A donor in a parabolic well and a perpendicular magnetic field

The confinement has ω_z = 0.25, and B = 3 lies along z. In effective atomic units and without spin, H = ½(p + A)² + 0.03125z² − 1/r, with A = (−1.5y, 1.5x, 0). Enclose E, the lowest level with L_z = m = −2 and even parity under z → −z, in the 3D continuum.

Bounds, including intermediate ones, are rounded outwards (lower ones down, upper ones up). Gaps and percentages come from the printed numbers.

In this sector H = H₀ − 1/r with H₀ = ½p² + 1.125ρ² + 0.03125z² − 3, where ρ² = x² + y². Its transverse frequency is 1.5. Its spectrum in the sector starts at E₀ = 3·1.5 + 0.5·0.25 − 3 = 1.625.

Dropping the harmonic terms leaves the Coulomb level n = 3, so E ≥ −1/18 − 3. By the diamagnetic inequality, 0.275(p + A)² − 1/r ≥ −0.5/0.55. The rest of H is at least 0.7588, so E ≥ −0.1503. The tangent 1.125ρ² ≥ 2.923 − 1.89875/ρ² turns |m| = 2 into 0.45 and n into 1.45, so dropping the well in z, E ≥ −0.3149. Giving 0.07p² to the attraction puts its level n = 3 at −(1/18)/0.14. Then H₀ − 0.07p² starts at 4.625·√0.86 − 3 ≥ 1.2890. Together, E ≥ 0.8921. From above, the trial function r² e^(−λr) with nℓ = 3d has ⟨H⟩ = 0.5λ² − (1/3)λ − 3 + 13.5625/λ², and λ = 2.4 gives E ≤ 1.4347.

To prove E ≥ ε, show that H − ε has no negative eigenvalue. For a share t of the kinetic energy, write H − ε = [t(p² + λ²)/2 − 1/r] + W. The bracket is diagonal in the Sturmians, which are Coulomb functions with the common exponent λ and ⟨1/r⟩ = 1. Its entries are tλn − 1, with n = radial nodes + ℓ + 1, so only the first few are negative. If W ≥ 0, then W ≥ WP(PWP)⁻¹PW for any projector P (Aronszajn), and with P on a few Sturmians that leaves a finite matrix. For one function φ, with w = ⟨s, Wφ⟩ on each Sturmian s, the determinant changes sign, so that one negative eigenvalue is lifted, if ⟨φ, Wφ⟩ + Σw²/(tλn − 1) < 0. Sturmians left out of a table have w = 0.

Take t = 0.125, λ = 2.5 and ε = 0.935. Then H₀ − 0.0625p² starts at 4.625·√0.875 − 3 ≥ 1.3262. That is at least ε + tλ²/2 = 1.325625, so W ≥ 0. For the single Sturmian φ with nℓ = 3d,
  Wφ = [6.5625/r − 7.06 + 1.125ρ² + 0.03125z²]φ.
The table has each operator's element between s and φ at λ = 1. By scaling, w is their sum with the weights −7.06/2.5 = −2.824, 1.125/2.5³ = 0.072 and 0.03125/2.5³ = 0.002, plus 6.5625 for s = φ.
s (nℓ) | overlap | ρ² | z² | w | tλn − 1 | w²/(tλn − 1)
3d | 3 | 36 | 6 | 0.6945 | −0.0625 | −7.717
4d | −√6/2 | −18√6 | −3√6 | 0.2694 | 0.25 | 0.2903
5d | 0 | 36√21/7 | 6√21/7 | 1.705 | 0.5625 | 5.168
5g | 0 | −30√7/7 | 30√7/7 | −0.7937 | 0.5625 | 1.120
6d | 0 | −9√14/7 | −3√14/14 | −0.3480 | 0.875 | 0.1384
6g | 0 | 3√70/7 | −3√70/7 | 0.2510 | 0.875 | 0.07200
The last column and ⟨φ, Wφ⟩ = 0.6945 add up to −0.23 < 0. That lifts the bracket's only negative entry, so E ≥ 0.935.

Now P takes all Sturmians with n ≤ N. The upper bound is Rayleigh–Ritz's in the same shells, with its own λ, and both are checked in interval arithmetic.
N | functions | λ | t | lower | upper | gap/binding | seconds, given λ
3 | 1 | 2.6 | 0.119 | 0.938 | 1.44 | 0.78 | 0.01
4 | 2 | 3.5 | 0.08 | 0.946 | 1.24 | 0.46 | 0.009
5 | 4 | 2.8 | 0.1052 | 0.961 | 1.063 | 0.16 | 0.01
7 | 9 | 4 | 0.0628 | 0.9735 | 0.999 | 0.040 | 0.01
9 | 16 | 4 | 0.0623 | 0.9794 | 0.9852 | 0.0090 | 0.01
12 | 30 | 4 | 0.06218 | 0.98138 | 0.98217 | 0.0012 | 0.02
16 | 56 | 4 | 0.06217 | 0.9815494 | 0.981588 | 6.0e-5 | 0.03
22 | 110 | 5 | 0.04336 | 0.9815576 | 0.98155921 | 2.5e-6 | 0.05
30 | 210 | 5 | 0.043 | 0.9815589639 | 0.9815589700 | 9.5e-9 | 0.06
The binding energy obeys 0.6434410300 ≤ E₀ − E ≤ 0.6434410361, and relative gaps use its lower end. The earlier lower bounds fall short of the best upper one by 627% (free atom), 176% (diamagnetic inequality), 201% (tangent), 14% (shared kinetic energy) and 7.2% (one-function projection). For a host like ZnSe (mass 0.16, permittivity 9) the energy unit is 53.8 meV, so this level lies about 34.6 meV below E₀ at 223 T.

Keeping only the lowest angular momenta, at N = 16 and the same λ, with t searched afresh:
max ℓ | its weight in ψ at N = 30 (uncertified) | lower | upper
2 | 0.8658 | 0.957 | 1.15
4 | 0.1120 | 0.9770 | 1.020
6 | 0.0184 | 0.9805 | 0.9912
8 | 0.0031 | 0.98132 | 0.9840
10 | 5.4e-4 | 0.981498 | 0.98211

The best Ritz function's moments (uncertified), with the first trial's in brackets, are ⟨1/r⟩ ≈ 0.680 (0.800), ⟨ρ²⟩ ≈ 1.89 (2.08) and ⟨z²⟩ ≈ 1.08 (0.347).

Other levels, bounded the same way:
sector | level | lower | upper | level − E ≥ | ≤
m = 0, even in z | 1 | 0.35077 | 0.35080 | −0.63079 | −0.63075
m = 0, odd in z | 1 | 1.31403 | 1.31405 | 0.33247 | 0.33250
m = −1, even in z | 1 | 0.82594 | 0.82595 | −0.15562 | −0.15560

The sector's lowest level of H + gρ² is concave in g, and its slope is the mean ⟨ρ²⟩. So the chords between lower bounds at ±g and E ≤ 0.9815589700 enclose that mean.
g | lower at g | lower at −g | mean ≥ | ≤
0.3 | 1.5164783520 | 0.3722409821 | 1.78 | 2.04
0.03 | 1.0379218207 | 0.9244681346 | 1.878 | 1.904
0.003 | 0.9872275389 | 0.9758831107 | 1.8895 | 1.8920
The magnetic moment is −dE/dB = 1 − 0.75⟨ρ²⟩, so it lies between −0.4190 and −0.4171.